Building the Kantorovich potential of three electrons on 10 sites of a kagome lattice

A finite lattice model has three electrons, at most one per site. Along two unit vectors at 60°, the sites are A (3,0), B (1,1), C (2,1), D (3,1), E (1,2), F (3,2), G (0,3), H (1,3), J (2,3), K (1,4):

     A
  B C D
   E   F
  G H J
     K

The Coulomb pair energy 36/r is rounded to w = 36, 21, 18, 14, 12, 10 at squared distances r² = 1, 3, 4, 7, 9, 12. The mean occupations are ρ = A 0.9, B 0.3, C 0.4, D 0.4, E 0.2, F 0.2, G 0.1, H 0.2, J 0.2, K 0.1. A plan is a mixture of configurations (lists of occupied sites) with these means, and V is the least mean repulsion of any plan. No quantum state with these occupations has less.

The pair energies are
   B  C  D  E  F  G  H  J  K
A 21 36 36 18 18 12 14 14 10
B    36 18 36 14 21 18 14 12
C       36 36 21 18 21 18 14
D          21 36 14 18 21 14
E             18 36 36 21 18
F                14 21 36 18
G                   36 18 21
H                      36 36
J                         36

Given any potential u on the sites, call a configuration's repulsion minus its sum of u its net energy. If c is the lowest of the 120 net energies, averaging gives V ≥ c + Σ u_i ρ_i. Start from the Fermi–Amaldi potential, 2/3 of Σ_{j≠i} w_ij ρ_j, rounded: u = A 33, B 40, C 53, D 49, E 47, F 41, G 35, H 40, J 38, K 32. The lowest is BDK, with c = 44 − 40 − 49 − 32 = −77, so V ≥ −77 + 122.4 = 45.4.

If every lowest configuration has at most k electrons in a set S, but ρ(S) > k, raising u on S by δ gains δ(ρ(S) − k), until a fuller configuration ties. Each step scans many sets for an S with a large gain. It lists the configurations that are lowest, then one that ties with them soonest and its present net energy.
1. S = A has ρ = 0.9 but gets none from BDK. AEF has 1 there, at 54 − 33 − 47 − 41 = −67, so δ = 10. Now u = (43, 40, 53, 49, 47, 41, 35, 40, 38, 32), c = −77, V ≥ 54.4.
2. S = ACD has ρ = 1.7 but gets 1 from AEF, BDK. CDK has 2 there, at 64 − 53 − 49 − 32 = −70, so δ = 7. Now u = (50, 40, 60, 56, 47, 41, 35, 40, 38, 32), c = −84, V ≥ 59.3.
3. S = ABCHJ has ρ = 2 but gets 1 from AEF, BDK, CDK. ACJ has 3 there, at 68 − 50 − 60 − 38 = −80, so δ = 4/2 = 2. Now u = (52, 42, 62, 56, 47, 41, 35, 42, 40, 32), c = −86, V ≥ 61.3.
4. S = AD has ρ = 1.3 but gets 1 from ACJ, ACK, AEF, AEJ, BDH, BDK, CDK. ADH has 2 there, at 68 − 52 − 56 − 42 = −82, so δ = 4. Now u = (56, 42, 62, 60, 47, 41, 35, 42, 40, 32), c = −90, V ≥ 62.5.
5. S = ABCDF has ρ = 2.2 but gets at most 2 from ACJ, ACK, ADH, AEF, AEJ, BDH, BDK, CDK. ABF has 3 there, at 53 − 56 − 42 − 41 = −86, so δ = 4. Now u = (60, 46, 66, 64, 47, 45, 35, 42, 40, 32), c = −98, V ≥ 63.3.
6. S = ABCDE has ρ = 2.2 but gets 2 from ABF, ACJ, ACK, ADH, AEF, BDH, BDK, CDK. ADE has 3 there, at 75 − 60 − 64 − 47 = −96, so δ = 2. Now u = (62, 48, 68, 66, 49, 45, 35, 42, 40, 32), c = −102, V ≥ 63.7.
7. S = G has ρ = 0.1 but gets none from ABF, ACJ, ACK, ADE, ADH, AEF, BDH, BDK, CDK. ADG has 1 there, at 62 − 62 − 66 − 35 = −101, so δ = 1. Now u = (62, 48, 68, 66, 49, 45, 36, 42, 40, 32), c = −102, V ≥ 63.8.
8. S = ABCEGH has ρ = 2.1 but gets at most 2 from ABF, ACJ, ACK, ADE, ADG, ADH, AEF, BDH, BDK, CDG, CDK. ACH has 3 there, at 71 − 62 − 68 − 42 = −101, so δ = 1. Now u = (63, 49, 69, 66, 50, 45, 37, 43, 40, 32), c = −104, V ≥ 63.9.

The lowest configurations can now be mixed into ρ, and such a plan attains the bound:
probability | configuration | repulsion | sum of u
0.2 | ABF | 21 + 18 + 14 = 53 | 157
0.2 | ACJ | 36 + 14 + 18 = 68 | 172
0.2 | ADE | 36 + 18 + 21 = 75 | 179
0.1 | ACH | 36 + 14 + 21 = 71 | 175
0.1 | ACK | 36 + 10 + 14 = 60 | 164
0.1 | ADG | 36 + 12 + 14 = 62 | 166
0.1 | BDH | 18 + 18 + 18 = 54 | 158
Hence V = 0.2·53 + 0.2·68 + 0.2·75 + 0.1·71 + 0.1·60 + 0.1·62 + 0.1·54 = 63.9, which is 28.27 below the mean field, Σ_{i<j} w_ij ρ_i ρ_j = 92.17. Relative to that 28.27, the gap was 65% initially, 16% after step 2, 5.0% after step 4, 0.71% after step 6 and 0.35% after step 7.